A one-dimensional cluster A₂BC with contact forces

The real line holds two bosons A of mass 1, one particle B of mass 4 and one particle C of mass 1. H = Σpᵢ²/2mᵢ + Σgᵢⱼδ(xᵢ − xⱼ) over six pairs (ħ = 1), where g(AA) = 1, g(AB) = −4, g(AC) = −1 and g(BC) = 1. Is A₂BC stable, and where is the bottom E of its spectrum?

Decimal bounds, including those on the margin of stability, are rounded outwards (lower ones down, upper ones up). Percentages come from the printed bounds.

A pair of reduced mass μ has the cusp exp(−κ|x|), with κ = −μg: κ(AA) = −1 × 1/2 = −1/2, κ(AB) = 4 × 4/5 = 16/5, κ(AC) = 1 × 1/2 = 1/2 and κ(BC) = −1 × 4/5 = −4/5. So AB is bound at −½ × 16/5 × 4 = −32/5 and AC is bound at −½ × 1/2 × 1 = −1/4.

Hall–Post: the internal kinetic energy is the sum of the pairs' relative ones with weights (mᵢ + mⱼ)/7, and each weight divides that pair's energy. Dropping the AA and BC repulsion leaves E ≥ −2 × (32/5)/(5/7) − 2 × (1/4)/(2/7) = −1967/100 = −19.6700.

Barta: E is at least the least Hψ/ψ of any positive ψ. The product ψ of the six cusps cancels every δ, and decays in each gap at the rate a = Σκ of the pairs spanning it. With vᵢ = −∂ᵢ ln ψ/mᵢ, the six orderings up to reflection have
ordering | a | v | Hψ/ψ = −Σ½mv² | probability
AABC | 16/5, 37/5, 1/5 | −16/5, −21/5, 9/5, 1/5 | −128/25 − 441/50 − 162/25 − 1/50 = −511/25 | 0.1617
AACB | 16/5, 37/5, 28/5 | −16/5, −21/5, 9/5, 7/5 | −128/25 − 441/50 − 81/50 − 98/25 = −487/25 | 0.0058
ABAC | 16/5, 12/5, 1/5 | −16/5, 1/5, 11/5, 1/5 | −128/25 − 2/25 − 121/50 − 1/50 = −191/25 | 0.4986
ABCA | 16/5, 12/5, 16/5 | −16/5, 1/5, −4/5, 16/5 | −128/25 − 2/25 − 8/25 − 128/25 = −266/25 | 0.0312
ACAB | 16/5, 12/5, 28/5 | −16/5, 4/5, −16/5, 7/5 | −128/25 − 8/25 − 128/25 − 98/25 = −362/25 | 0.0178
BAAC | 28/5, 12/5, 1/5 | −7/5, 16/5, 11/5, 1/5 | −98/25 − 128/25 − 121/50 − 1/50 = −287/25 | 0.2849
The least value, in AABC, proves E ≥ −511/25 = −20.4400. The probabilities go as 1/Πa, and averaging with their unrounded values gives E ≤ −92150/8311 ≤ −11.0877.

The v need not be a gradient. Squaring ∂ᵢ + mᵢvᵢ proves E ≥ −max Σ½mv² whenever the separation speeds of two neighbours, before and after their exchange, add up to at least −2g: −2 for AA, 8 for AB, 2 for AC and −2 for BC. The optimum rounds to this, with v reversed and negated in mirror images.
ordering | v | Σ½mv²
AABC | −2.35, −3.35, 1.32, 0.42 | 11.9455
AACB | −2.33, −3.33, 2.01, 0.91 | 11.93515
ABAC | −3.56, −0.16, 3.17, 1.05 | 11.9637
ABCA | −3.45, 0.22, −0.78, 3.34 | 11.93005
ACAB | −2.77, 0.36, −2.98, 1.35 | 11.98645
BAAC | −1.52, 3.08, 2.08, 0.95 | 11.97845
In ABAC, for instance, AB has 3.4 + 4.6 = 8 with BAAC, BA has 3.33 + 4.67 = 8 with AABC and AC has −2.12 + 4.12 = 2 with ABCA. Hence E ≥ −11.98645.

For an upper bound, let the rate in a gap depend freely on the two groups that it separates: a = 3.2 for A–ABC, 6.1 for B–A₂C, 0.68 for C–A₂B, 6.6 for A₂–BC and 3.3 for AB–AC.
ordering | probability, rounded to sum to 1 | v | Σ½mv² | contacts Σga
AABC | 0.2079 | −3.2, −3.4, 1.48, 0.68 | 15.51 | 3.2 − 26.4 + 0.68 = −22.52
AACB | 0.0232 | −3.2, −3.4, 0.5, 1.525 | 15.68 | 3.2 − 6.6 + 6.1 = 2.7
ABAC | 0.4159 | −3.2, −0.025, 2.62, 0.68 | 8.785 | −12.8 − 13.2 − 0.68 = −26.68
ABCA | 0.0884 | −3.2, −0.025, 0.1, 3.2 | 10.25 | −12.8 + 3.3 − 3.2 = −12.7
ACAB | 0.0464 | −3.2, −0.1, −2.8, 1.525 | 13.70 | −3.2 − 3.3 − 24.4 = −30.9
BAAC | 0.2182 | −1.525, 2.8, 2.62, 0.68 | 12.23 | −24.4 + 3.3 − 0.68 = −21.78
The unrounded entries give E ≤ −11.5716, and sums of 3, 8 and 24 such functions, with identical particles told apart and then symmetrized, give −11.6121, −11.6839 and −11.7184 (0.87 s).

Against E ≤ −11.7184, relative gaps are 68% for Hall–Post, 74% for Barta and 2.1% for the unrounded v, whose bound is −11.9592 (8 ms). Dropping the AA repulsion lowers that to −13.410. Dropping the BC repulsion lowers that to −12.677. Uncertified, the optimum's multipliers (and the trial state) give probability 0.343 (0.397) to ABAC, 0.253 (0.225) to AABC and 0.200 (0.209) to BAAC, the trial state's three likeliest orderings, while ⟨δ⟩ is 1.27 (1.40) for AA, 3.03 (3.01) for AB, 0.71 (0.62) for AC and 0.49 (0.53) for BC.

The same bound on the fragments gives thresholds of at least −11.5028 for C + A₂B, −133/20 for AB + AC, at least −6.4399 for A + ABC, at least −0.4445 for B + A₂C and 0 for A₂ + BC. So A₂BC is stable, by at least 0.2156, or about 1.8% of |E|.